A contact force in a quadratic-plus-quartic potential

(a) A particle on the line has H = −d²/dx² − δ(x) + V with V = 2x⁴ + 4x² (ħ²/2m = 1). Enclose its lowest energy E₀.
(b) As in (a), with V = 2x⁴ + 9x².

Bounds are rounded outwards (lower ones down, upper ones up). Gaps and percentages come from the rounded numbers as printed.

(a) The ground state is even, so work on x > 0. The energy is ∫(ψ′² + Vψ²) − (1/2)ψ(0)². Completing the square with any W gives ∫((ψ′ + Wψ)² + Uψ²), with U = V + W′ − W², plus a boundary term. The boundary term is (W(0) − 1/2)ψ(0)², so W(0) = 1/2 gives E₀ ≥ inf U.

For W = 1/2, U = 2x⁴ + 4x² − 1/4, and
  U + 1/4 = 2x⁴ + 4x² ≥ 0
so E₀ ≥ −1/4 = −0.25.

With W = 1/2 + ax, inf U is largest near a = 1.65. For W = 1/2 + 3x/2, U = 2x⁴ + 4x² + 3/2 − (9x²/4 + 3x/2 + 1/4), and
  U − 29/30 = 2x⁴ + 7x²/4 − 3x/2 + 17/60 = 2(x² − 1/8)² + (9/4)(x − 1/3)² + 1/480 ≥ 0
so E₀ ≥ 29/30 > 0.96.

Upper bound. In this form of the energy a trial state needs no condition at 0. Take ψ = (1 + 3x)φ with φ = e^(−3x), so that ψ′/φ = −9x. Averaging over the normalized φ², ⟨xⁿ⁺¹⟩/⟨xⁿ⟩ = (n + 1)/6, so ⟨x⟩ = 1/6, ⟨x²⟩ = 1/18, ⟨x³⟩ = 1/36, ⟨x⁴⟩ = 1/54, ⟨x⁵⟩ = 5/324 and ⟨x⁶⟩ = 5/324. Then
  norm = ⟨9x² + 6x + 1⟩ = 1/2 + 1 + 1 = 5/2
  kinetic = ⟨81x²⟩ = 9/2
  potential = ⟨18x⁶ + 12x⁵ + 38x⁴ + 24x³ + 4x²⟩ = 5/18 + 5/27 + 19/27 + 2/3 + 2/9 = 37/18
Also ψ(0)²/∫φ² = 6, so E₀ ≤ (9/2 + 37/18 − 3)/(5/2) = 64/45 < 1.43.

Take ψ = (1 + 10x/3 + 8x²)φ with φ = e^(−4x), so that ψ′/φ = −32x² + 8x/3 − 2/3. Averaging over the normalized φ², ⟨xⁿ⁺¹⟩/⟨xⁿ⟩ = (n + 1)/8, so ⟨x⟩ = 1/8, ⟨x²⟩ = 1/32, ⟨x³⟩ = 3/256, ⟨x⁴⟩ = 3/512, ⟨x⁵⟩ = 15/4096, ⟨x⁶⟩ = 45/16384, ⟨x⁷⟩ = 315/131072 and ⟨x⁸⟩ = 315/131072. Then
  norm = ⟨64x⁴ + 160x³/3 + 244x²/9 + 20x/3 + 1⟩ = 3/8 + 5/8 + 61/72 + 5/6 + 1 = 265/72
  kinetic = ⟨1024x⁴ − 512x³/3 + 448x²/9 − 32x/9 + 4/9⟩ = 6 − 2 + 14/9 − 4/9 + 4/9 = 50/9
  potential = ⟨128x⁸ + 320x⁷/3 + 2792x⁶/9 + 680x⁵/3 + 994x⁴/9 + 80x³/3 + 4x²⟩ = 315/1024 + 525/2048 + 1745/2048 + 425/512 + 497/768 + 5/16 + 1/8 = 1279/384
Also ψ(0)²/∫φ² = 8, so E₀ ≤ (50/9 + 1279/384 − 4)/(265/72) = 5629/4240 < 1.33.

So 0.96 ≤ E₀ ≤ 1.33, a gap of 24% of the height above the sum of min V and the bare contact level (1.54). Numerically (uncertified) E₀ ≈ 1.293. On the same scale the lower bounds −0.25 and 0.96 miss it by 100% and 22%, and the upper bounds 1.43 and 1.33 by 8.9% and 2.4%.

(b) The boundary term is (W(0) − 1/2)ψ(0)², so W(0) = 1/2 gives E₀ ≥ inf U.

For W = 1/2, U = 2x⁴ + 9x² − 1/4, and
  U + 1/4 = 2x⁴ + 9x² ≥ 0
so E₀ ≥ −1/4 = −0.25.

With W = 1/2 + ax, inf U is largest near a = 2.47. For W = 1/2 + 5x/2, U = 2x⁴ + 9x² + 5/2 − (25x²/4 + 5x/2 + 1/4), and
  U − 26/15 = 2x⁴ + 11x²/4 − 5x/2 + 31/60 = (x − 1/3)²(2x² + 4x/3 + 353/396) + (250/99)(x − 61/150)² ≥ 0
so E₀ ≥ 26/15 > 1.73.

Upper bound. Take ψ = (1 + 3x)φ with φ = e^(−3x), so that ψ′/φ = −9x. Averaging over the normalized φ², ⟨xⁿ⁺¹⟩/⟨xⁿ⟩ = (n + 1)/6, so ⟨x⟩ = 1/6, ⟨x²⟩ = 1/18, ⟨x³⟩ = 1/36, ⟨x⁴⟩ = 1/54, ⟨x⁵⟩ = 5/324 and ⟨x⁶⟩ = 5/324. Then
  norm = ⟨9x² + 6x + 1⟩ = 1/2 + 1 + 1 = 5/2
  kinetic = ⟨81x²⟩ = 9/2
  potential = ⟨18x⁶ + 12x⁵ + 83x⁴ + 54x³ + 9x²⟩ = 5/18 + 5/27 + 83/54 + 3/2 + 1/2 = 4
Also ψ(0)²/∫φ² = 6, so E₀ ≤ (9/2 + 4 − 3)/(5/2) = 11/5 = 2.2.

So 1.73 ≤ E₀ ≤ 2.20, a gap of 21% of the height above the sum of min V and the bare contact level (2.27). Numerically (uncertified) E₀ ≈ 2.020. On the same scale the lower bounds −0.25 and 1.73 miss it by 100% and 13%, and the upper by 7.9%.